The mixture A₃BC in a one-dimensional trap, with contact forces

Three bosons A of mass 4, one particle B of mass 1 and one particle C of mass 1 move in ℝ, each with p²/2m + ½mx² (ħ = ω = 1). A pair at distance r has V = δ(r) for AA, V = 4δ(r) for AB, V = −δ(r) for AC and V = −δ(r) for BC. E is the ground-state energy.

Bounds, including those on the pairs' levels, are rounded outwards (lower ones down, upper ones up). The gap and percentages come from the printed numbers.

The total mass is 12 + 1 + 1 = 14. Post's identity makes H − 1/2 a sum of pair terms ½wp² + ½kr² + V, with k = mm′/14 and w = (m + m′)²/(14mm′). For gδ(r) the lowest level is η√(wk), where 2Γ(¾ − η/2)/Γ(¼ − η/2) = −γ and γ = g/(w³k)^¼.
pair | number | k | w | √(wk) | γ | η | level ≥
AA | 3 | 8/7 | 2/7 | 0.57143 | 2.4749 | 1.14074 | 0.6518
AB | 3 | 2/7 | 25/56 | 0.35714 | 10.018 | 1.39219 | 0.4972
AC | 3 | 2/7 | 25/56 | 0.35714 | −2.504396 | −3.09763 | −1.1063
BC | 1 | 1/14 | 2/7 | 0.14286 | −4.9497475 | −12.23983 | −1.7486
So E ≥ 0.5 + 3 × 0.6518 + 3 × 0.4972 − 3 × 1.1063 − 1.7486 = −1.1205.

The internal kinetic energy of A₃ can be reshared, since any normalized mix of pᵢ − P/N, pⱼ − P′/N′ and two species' relative momentum is conjugate to r, with P and P′ their total momenta. A share s from N bosons of total mass M gives like pairs w = 4s/M, and n unlike pairs √w = Σ√(s(N − 1)²/Mn) + √((M + M′)²/14MM′n). A gives 0.427 (was 6/7) to AA, 0.06 (was 1/14) to AB and 0.513 (was 1/14) to AC (30 ms to optimize).
pair | w, rounded down | √(wk) | γ | η | level ≥
AA | 0.427 × 1/3 ≥ 0.14233 | 0.4033 | 4.174 | 1.2619 | 0.5089
AB | [√(0.06 × 1/9) + √(169/504)]² ≥ 0.43654 | 0.35317 | 10.187 | 1.39389 | 0.4922
AC | [√(0.513 × 1/9) + √(169/504)]² ≥ 0.66881 | 0.4371 | −1.84944 | −1.6443 | −0.7188
BC | 2/7 ≥ 0.28571 | 0.142856 | −4.9498032 | −12.240101 | −1.7486
Now E ≥ 0.5 + 3 × 0.5089 + 3 × 0.4922 − 3 × 0.7188 − 1.7486 = −0.4017.

From above take exp(−½Σar²), with a = 0.49 for AA, 0.039 for AB, 0.83 for AC and 0.066 for BC. A pair has ⟨r²⟩ = (1/2)R and ⟨δ⟩ = 1/√(πR), where R is its resistance in a network of conductances a. Modes within A have stiffness 3 × 0.49 + 1 × 0.039 + 1 × 0.83 = 2.339. Energies are rounded up.
pair | R | (1/4)a(1/m + 1/m′) | (1/4)kR | ⟨V⟩ | all such pairs
AA | 2/2.339 ≈ 0.8551 | 0.0613 | 0.2444 | 0.6102 | 2.7477
AB | (2/3)/2.339 + 1/0.1813 ≈ 5.801 | 0.0122 | 0.4144 | 0.9370 | 4.0908
AC | (2/3)/2.339 + 1/2.5322 ≈ 0.6799 | 0.2594 | 0.0486 | −0.6842 | −1.1286
BC | 1/0.17775 ≈ 5.626 | 0.0330 | 0.1005 | −0.2378 | −0.1043
With the centre of mass, E ≤ 6.1056.

So −0.4017 ≤ E ≤ 6.1056. The gap 6.5073 is 94% of the trial state's Σ|⟨V⟩| = 6.93, and resharing closed 10% of Post's. Gaussians of the unrounded widths overshoot the reshared levels by totals of 1.1620 for AA, 2.6340 for AB, 0.9873 for AC and 1.6240 for BC, leaving 0.1000 for the trial state's extra kinetic energy and rounding. Whether E is above the free 2.5 stays open.

Changing only AB gives:
V for AB | A's share to AB | Post | reshared | upper
−4δ(r) | 0.954 | −56.370 | −33.885 | −13.464
2δ(r) | 0.043 | −1.224 | −0.500 | 4.536
8δ(r) | 0.07 | −1.065 | −0.347 | 8.577